Is there a gap in a qubit chain with the moves 0001 ↔ 1001 and 0011 ↔ 1110?

Each site of an infinite chain has the states |0⟩, |1⟩, and H = Σhᵢ, where hᵢ acts on 4 consecutive sites as P₁ + P₂ + (1/2)P₃, with orthogonal projectors on
P₁: 2|0001⟩ + |1001⟩
P₂: 3|0011⟩ − |1110⟩
P₃: the span of |1010⟩, |1111⟩
Bound Δ, the infimum of the positive spectrum over all finite defects and domain walls between zero-energy states.

All bounds are rounded outwards (lower ones down, upper ones up). The percentage width comes from the printed bounds, as does the percentage after “at least”, which is rounded down.

Up to period 3, the repeating patterns on which no term acts are 0 and 011.

Upper bounds. H maps a finite defect in such patterns only to other shapes and positions of it, and any positive level among these is at least Δ. A search of hundreds of defects for low levels gave these examples:
- …101101 001 000… and …110110 0001 000… form a closed class, which stays in place. On it 10H = [[7,4], [4,8]]. Here the lowest level is (15 − √65)/20 ≤ 0.3469.
- …110110 01 000… and …101101 0001 000… form a closed class, which stays in place. On it 10H = [[2,4], [4,13]]. Here the lowest level is (15 − √185)/20 ≤ 0.06993.
- …110110 00001 000…, …110110 01001 000…, …101101 0001001 000… and …101101 0000001 000… form a closed class, which stays in place. On it 10H = [[8,4,0,0], [4,4,4,0], [0,4,15,4], [0,0,4,13]]. Here the lowest level is at most 0.06125, a root of 100x⁴ − 400x³ + 515x² − 226x + 12.
- …011011 1 000… reaches more than 1000 shapes. Keeping 3, 10, 40, 200, 1000 of them, always adding the narrowest neighbour (widths up to 5, 8, 9, 10, 13), and minimizing ⟨H²⟩/⟨H⟩, which ignores zero modes, gives Δ ≤ 0.0578, 0.0404, 0.0404, 0.0403, 0.0403.

On 5 sites, h₁+h₂ splits the strings on which it acts into connected classes:
00001 01001 (and 4 more with this spectrum): [[4,2], [2,1]]/5, eigenvalues 0, 1
00011 01110 10011 11110: [[17,−3,4,0], [−3,1,0,0], [4,0,11,−3], [0,0,−3,6]]/10, characteristic polynomial 500x⁴ − 1750x³ + 1775x² − 525x + 18, eigenvalues 0.0393, 0.438, 1.07, 1.95
01010 (and 4 more with this spectrum): 1/2
11111: 1

On 7 sites, h₁+h₂+h₃+h₄ has these lowest classes:
the 11 strings connected to 0000011: eigenvalues 0.0344, 0.491, 0.509, 0.737, …
0001100 0111000 1001100 1111000: [[17,−3,4,0], [−3,1,0,0], [4,0,11,−3], [0,0,−3,6]]/10, characteristic polynomial 500x⁴ − 1750x³ + 1775x² − 525x + 18, eigenvalues 0.0393, 0.438, 1.07, 1.95
0001101 0010001 0011001 0110001 0111001 1001101 1110001 1111001: [[17,0,0,0,−3,4,0,0], [0,8,4,0,0,0,0,0], [0,4,11,0,0,0,−3,0], [0,0,0,8,4,0,0,0], [−3,0,0,4,3,0,0,0], [4,0,0,0,0,11,0,−3], [0,0,−3,0,0,0,9,4], [0,0,0,0,0,−3,4,8]]/10, eigenvalues 0.0315, 0.294, 0.535, 0.879, …
0011010 1100010 1110010: [[14,0,−3], [0,8,4], [−3,4,3]]/10, characteristic polynomial 100x³ − 250x² + 153x − 4, eigenvalues 0.0274, 0.979, 1.49
0100011 0101110 0110011 0111110 (and 2 more with this spectrum): [[17,−3,4,0], [−3,1,0,0], [4,0,11,−3], [0,0,−3,11]]/10, characteristic polynomial 125x⁴ − 500x³ + 625x² − 250x + 9, eigenvalues 0.0398, 0.721, 1.28, 1.96

Lower bounds. Let εₘ be the least nonzero level of m consecutive terms with open ends. Terms more than 3 apart commute, so their products are ≥ 0, and ‖h‖ ≤ 1. Squaring the block and adding its translates, as Knabe did, then gives Δ ≥ (mεₘ − 3²)/(m − 3), which no length below makes positive. More flexibly, a semidefinite program makes Σᵢⱼhᵢhⱼ/(m − |i − j|) − γΣhᵢ/m + Y⊗1 − 1⊗Y ≥ 0 on the block, where Y acts on the excited states of m − 1 terms, within each class of strings that they connect. Over all translates Y cancels and only distant products are missing, so H² ≥ γH and Δ ≥ γ.
m | largest matrix | εₘ ≥ | in the class of | unknowns in Y | γ | seconds
4 | 11 | 0.0273 | 0011010 | 73 | fails (≈ −0.68) | 0.09
5 | 23 | 0.0273 | 00110100 | 257 | fails (≈ −0.072) | 0.2
6 | 76 | 0.0225 | 001100001 | 971 | fails (≈ −0.065) | 0.8
7 | 159 | 0.0225 | 0011000010 | 5256 | 0.0285 | 35
8 | 325 | 0.0225 | 00110000100 | – | not run | 0.3

What mattered at m = 7. Each version of that inequality is limited by a worst block state (uncertified), whose products at distance 0, 1, … add up to about the best γ, in units of its energy. With Y = 0 it has 40, ≈0, 1, 59, ≈0, ≈0, ≈0% of its energy on successive terms (averaged over degenerate states), whereas Y forces equal shares.
version | % of its energy in the leading parts of h | products by distance | γ
Y = 0 | P₃: 59, P₂: 40, P₁: 1 | 0.703, ≈0, −0.021, −1.142, ≈0, ≈0, ≈0 | none
no products beyond distance 3 | P₂: 44, P₁: 31, P₃: 25 | 0.876, −0.659, −0.016, −0.462 | none
full | P₃: 48, P₁: 35, P₂: 17 | 0.7592, −0.1976, −0.0076, −0.6151, 0.0774, ≈0, 0.0122 | 0.0285

So 0.0285 ≤ Δ ≤ 0.0403, a width of 29% of the upper bound. The level ε₈ ≤ 0.0226, with 29, ≈0, 1, 68, ≈0, 2, ≈0, ≈0% of its energy on successive terms (averaged over its degenerate states), lies at least 20% below Δ: the ends put it inside the bulk gap.